Positive kernels for the spin-3/2 chain with Ising couplings 1/r² and a transverse field

Each site n ∈ ℤ has a spin Sₙ of length 3/2 (ħ = 1), and

H = Σₙ Σᵣ J(r) SˣₙSˣₙ₊ᵣ + Σₙ [−2.25 Sᶻₙ],

with J(r) = 1/r² for every r ≥ 1. Bound the ground-state energy per site, e, with no cut-off on the range.

Bounds are rounded outwards (lower ones down, upper ones up), and each term of a lower bound is rounded down. Gaps and percentages come from the printed numbers.

For a block of ℓ adjacent spins with total spin T, let Q(ℓ) = (Tˣ)² ≥ 0. Summed over positions, it holds each pair at distance r < ℓ with weight 2(ℓ − r), and each (Sˣₙ)² with weight ℓ. Since J = 1, 1/4, 1/9, 1/16, 1/25, 1/36, … is convex, the numbers a(ℓ) = [J(ℓ − 1) − 2J(ℓ) + J(ℓ + 1)]/2 are positive: a(4) = 47/3600, a(5) = 37/7200, a(6) ≈ 0.00243, a(7) ≈ 0.00129, …. Per site, the sum of a(ℓ)Q(ℓ) over ℓ ≥ 4 is ½G(0) (Sˣₙ)² + Σᵣ G(r) SˣₙSˣₙ₊ᵣ, where G equals J for r ≥ 3 and continues inwards along a straight line, G(2) = 23/144, G(1) = 5/24 and G(0) = 37/144. G is called a positive kernel because this operator is nonnegative. Odd blocks have half-integer spin and Q ≥ 1/4, so it is even at least (1/4)[a(5) + a(7) + …] ≥ 0.0018.

Taking that operator out of H leaves J − G = 19/24 at r = 1 and 13/144 at r = 2, the short-range terms, and the self-energy −(37/288) (Sˣₙ)². This is the sum of the translates of

K = (19/48) (Sˣ₁Sˣ₂ + Sˣ₂Sˣ₃) + (13/144) Sˣ₁Sˣ₃ − (3/4) (Sᶻ₁ + Sᶻ₂ + Sᶻ₃) − (37/864) [(Sˣ₁)² + (Sˣ₂)² + (Sˣ₃)²],

and so at least K's lowest level per site. The sectors of K begin at −3.6357 for even parity of the number of steps down from all spins up and −3.371 for odd. So e ≥ −3.6357 + 0.0018 = −3.6339.

A matrix-product state of bond dimension 24, with blocks of over 49 spins bounded piecewise by Cauchy–Schwarz, gives e ≤ −3.510. It has ⟨Q(4)⟩ = 2.08, ⟨Q(5)⟩ = 2.51, ⟨Q(6)⟩ = 2.91, ⟨Q(7)⟩ = 3.33 and ⟨Q(12)⟩ = 5.36. Its Σ a(ℓ)[⟨Q(ℓ)⟩ − min Q(ℓ)] over 4 ≤ ℓ ≤ 49 is 0.0615, which is 50% of the gap from −3.510 down to −3.6339.

Below, couplings that fit in a cluster are bounded by minimizing over density matrices with equal left and right marginals. The longer ones are each set to their least value, −2.25 J(r), or absorbed in a kernel that equals J at those distances. It is the straight line, or an optimized one that may hold any squares of weighted sums of 25 adjacent spins and reweight the odd blocks. A gap is the distance to −3.510 as a fraction of |e| ≈ 3.510.

spins | ΣJ beyond the cluster | bond by bond | gap | straight line | gap | optimized | gap | its time
3 | 0.39 | −4.425 | 26% | −3.586 | 2.2% | −3.565 | 1.6% | 0.1 s
4 | 0.28 | −4.182 | 19% | −3.557 | 1.3% | −3.550 | 1.1% | 2 s

Altogether −3.550 ≤ e ≤ −3.510. The lower bound comes from the table's optimized entry for four spins, by a separate certificate that is not printed. On four spins the optimized kernel leaves a gap of 0.040, 17 times smaller than the 0.672 from bounding far bonds one by one. The kernels there, and the uncertified means of SˣₙSˣₙ₊ᵣ, are:

r | J | straight-line G | optimized G | mean with the optimized G | in the trial state
0 | – | 0.153 | 0.116 | – | –
1 | 1.0 | 0.130 | 0.096 | −0.385 | −0.350
2 | 0.25 | 0.108 | 0.076 | 0.237 | 0.130
3 | 0.11 | 0.085 | 0.075 | −0.385 | −0.069